Bounds on the magnetization curve of the spin-1 Heisenberg antiferromagnet on a modulated square lattice, J = (1/2, 1, 1/3)

Spins 1 sit on an infinite square lattice with a periodic pattern of couplings. Its 2D cell has eight sites (A1, A2, B1 to B4, C1, C2), and B1(0,−1) is B1 shifted by (0,−1) cells. Each cell's 16 bonds form three symmetry classes:
class 1, J₁ = 1/2: A1–B3, A1–B4, A2–B1(0,−1), A2–B2 (making three-site paths)
class 2, J₂ = 1: B1–C1, B1–C2, B2–C1, B2–C2(1,−1), B3–C1, B3–C2(0,−1), B4–C1(−1,0), B4–C2 (making a connected net)
class 3, J₃ = 1/3: A1–B1, A1–B2(−1,0), A2–B3, A2–B4(1,−1) (making three-site paths)
H = Σ J Sᵢ·Sⱼ − h Σ Sᶻᵢ counts each bond once, with ħ = 1. Bound the ground-state energy per site e at every h ≥ 0, and the field h* at which all spins become polarized.

Decimal bounds and ranges are rounded outwards (lower ends down, upper ends up). Gaps and the trial energy's size come from the rounded bounds.

Let c₁, c₂, c₃ be the mean of ⟨S·S⟩ over each class, and m that of ⟨Sᶻ⟩, which by site letter is m = (1/4)m(A) + (1/2)m(B) + (1/4)m(C). Then e = (1/4)c₁ + c₂ + (1/6)c₃ − hm. A piece with total spin T has Tᶻ ≤ T, so any rising line under its levels, plotted against T, is an operator inequality in Tᶻ. Averaged over the piece's symmetry copies, it holds for these means in any state. S₁, S₂, … are a piece's spins as listed, and a sum of spins shares its letter with its quantum number.

The bond A1–B3 has levels −2, −1, 1 at T = 0, 1, 2, so c₁ ≥ max[−2, m(A) + m(B) − 2, 2m(A) + 2m(B) − 3].
The bond B1–C1 likewise gives c₂ ≥ max[−2, m(B) + m(C) − 2, 2m(B) + 2m(C) − 3].
The bond A1–B1 likewise gives c₃ ≥ max[−2, m(A) + m(B) − 2, 2m(A) + 2m(B) − 3].
(a) On the four-arm star {C1, B1, B2, B3, B4(1,0)}, K = S₂+S₃+S₄+S₅ and T = S₁+K give S₁·K = (1/2)T(T+1) − (1/2)K(K+1) − 1. Its lowest level for each T is −2, −3, −4, −5, −1, 4 at T = 0, 1, 2, 3, 4, 5, and Tᶻ averages to 4m(B) + m(C). So
  4c₂ ≥ max[−5, 16m(B) + 4m(C) − 17, 20m(B) + 5m(C) − 21].
(b) On the square {A1, C1, B1, B3} (opposite corners first), K = S₁+S₂, L = S₃+S₄ and T = K+L give K·L = (1/2)T(T+1) − (1/2)L(L+1) − (1/2)K(K+1). Its lowest level for each T is −6, −5, −3, 0, 4 at T = 0, 1, 2, 3, 4, and Tᶻ averages to m(A) + 2m(B) + m(C). So
  c₁ + 2c₂ + c₃ ≥ max[−6, m(A) + 2m(B) + m(C) − 6, 2m(A) + 4m(B) + 2m(C) − 7, 3m(A) + 6m(B) + 3m(C) − 9, 4m(A) + 8m(B) + 4m(C) − 12].
(c) On the three-arm star {A1, B1, B3, B4}, K = S₂+S₃+S₄ and T = S₁+K give S₁·K = (1/2)T(T+1) − (1/2)K(K+1) − 1. Its lowest level for each T is −2, −3, −4, −1, 3 at T = 0, 1, 2, 3, 4, and Tᶻ averages to m(A) + 3m(B). So
  2c₁ + c₃ ≥ max[−4, 3m(A) + 9m(B) − 10, 4m(A) + 12m(B) − 13].

Minimizing e under these, with c₁ ≤ 1, c₂ ≤ 1, c₃ ≤ 1, |m(A)| ≤ 1, |m(B)| ≤ 1 and |m(C)| ≤ 1, gives a broken line:
h | optimal c₁, c₂, c₃ | optimal m(A), m(B), m(C) | e ≥
0 to 1/3 | −1, −5/4, −2 | 0, −1/4, 1 | −11/6 − (1/8)h
1/3 to 2/3 | −3/2, −5/4, −1 | 1/2, −1/4, 1 | −43/24 − (1/4)h
2/3 to 5/3 | −5/3, −5/4, −2/3 | 7/12, −1/4, 1 | −16/9 − (13/48)h
5/3 to 2 | −1, −5/4, 0 | 1, 0, 3/4 | −3/2 − (7/16)h
2 to 8/3 | −1/2, −5/4, 0 | 1/2, 3/4, 0 | −11/8 − (1/2)h
8/3 to 14/3 | 1/2, −5/4, 1/2 | 1, 3/4, 0 | −25/24 − (5/8)h
14/3 to 37/6 | 1/2, −1, 3/4 | 1, 3/4, 1/4 | −3/4 − (11/16)h
37/6 to 41/6 | 5/8, −5/8, 5/8 | 1, 13/16, 3/8 | −35/96 − (3/4)h
41/6 to 65/9 | 3/4, −1/4, 3/4 | 1, 7/8, 1/2 | 1/16 − (13/16)h
above 65/9 | 1, 1, 1 | 1, 1, 1 | 17/12 − h
As e is concave in h, and its slope is at least −1, only the corners need proof, each by a positive combination of the inequalities. For example:
  h = 0: e = (1/24)c₃ + c₂ + (1/8)(2c₁ + c₃) ≥ −1/12 − 5/4 − 1/2 = −11/6
  h = 8/3: e = (1/12)(c₁ − 2m(A) − 2m(B)) + (1/6)(c₂ − m(B) − m(C)) + (1/2)c₂ + (1/6)(c₁ + 2c₂ + c₃ − 3m(A) − 6m(B) − 3m(C)) ≥ −1/4 − 1/3 − 5/8 − 3/2 = −65/24
  h = 65/9: e = (35/36)(−m(A)) + (1/4)(c₁ − 2m(A) − 2m(B)) + (20/27)(c₂ − 2m(B) − 2m(C)) + (1/6)(c₃ − 2m(A) − 2m(B)) + (7/108)(4c₂ − 20m(B) − 5m(C)) ≥ −35/36 − 3/4 − 20/9 − 1/2 − 49/36 = −209/36

Trial states give upper bounds. In the cone state the spins have azimuth 0° at A1, 0° at A2, 180° at B1, 180° at B2, 180° at B3, 180° at B4, 0° at C1, 0° at C2 in every cell, and one polar angle θ. So e ≤ −(17/12) sin²θ + (17/12) cos²θ − h cos θ, which is least at cos θ = (3/17)h, up to 1.
State 1 has A1, A2, C1 and C2 down and the rest up: c₁ = −1, c₂ = −1, c₃ = −1 and m = 0, so e ≤ −17/12.
State 2 has all spins up: c₁ = 1, c₂ = 1, c₃ = 1 and m = 1, so e ≤ 17/12 − h.

The pieces are added one at a time below. Gaps are relative to 1.416, the size of the trial energy at h = 0. The last column is what the inequalities allow once e is at most the trial energy, before that is rounded.
h | e ≥ from bonds | with (a) | with (b) | with (c) | e ≤ | gap | m over its saturated value
0 | −2.834 | −2.084 | −2.000 | −1.834 | −1.416 (state 1) | 30% | ≤ 0.48
2 | −2.917 | −2.542 | −2.375 | −2.375 | −1.769 (cone) | 43% | ≤ 0.77
4 | −3.584 | −3.542 | −3.542 | −3.542 | −2.828 (cone) | 50% | 0.26 to 0.93
6 | −5.084 | −4.917 | −4.875 | −4.875 | −4.583 (state 2) | 21% | 0.56 to 1.00

Above h = 65/9 the lower bound equals the polarized state's energy, so h* ≤ 65/9. The cone is lower than that state up to h = 17/3. Small tilts εu, with u = 1, 1, −3, −3, −3, −3, 5, 5 on A1, A2, B1, B2, B3, B4, C1, C2, do better. As Σ(uᵢ − uⱼ)² is 64, 512 and 64 by class, they change a cell's energy by ε²/2 times hΣSᵢuᵢ² − ΣJSᵢSⱼ(uᵢ − uⱼ)² = 88h − 1696/3, which is negative for h < 212/33. So 6.424 ≤ h* ≤ 7.223.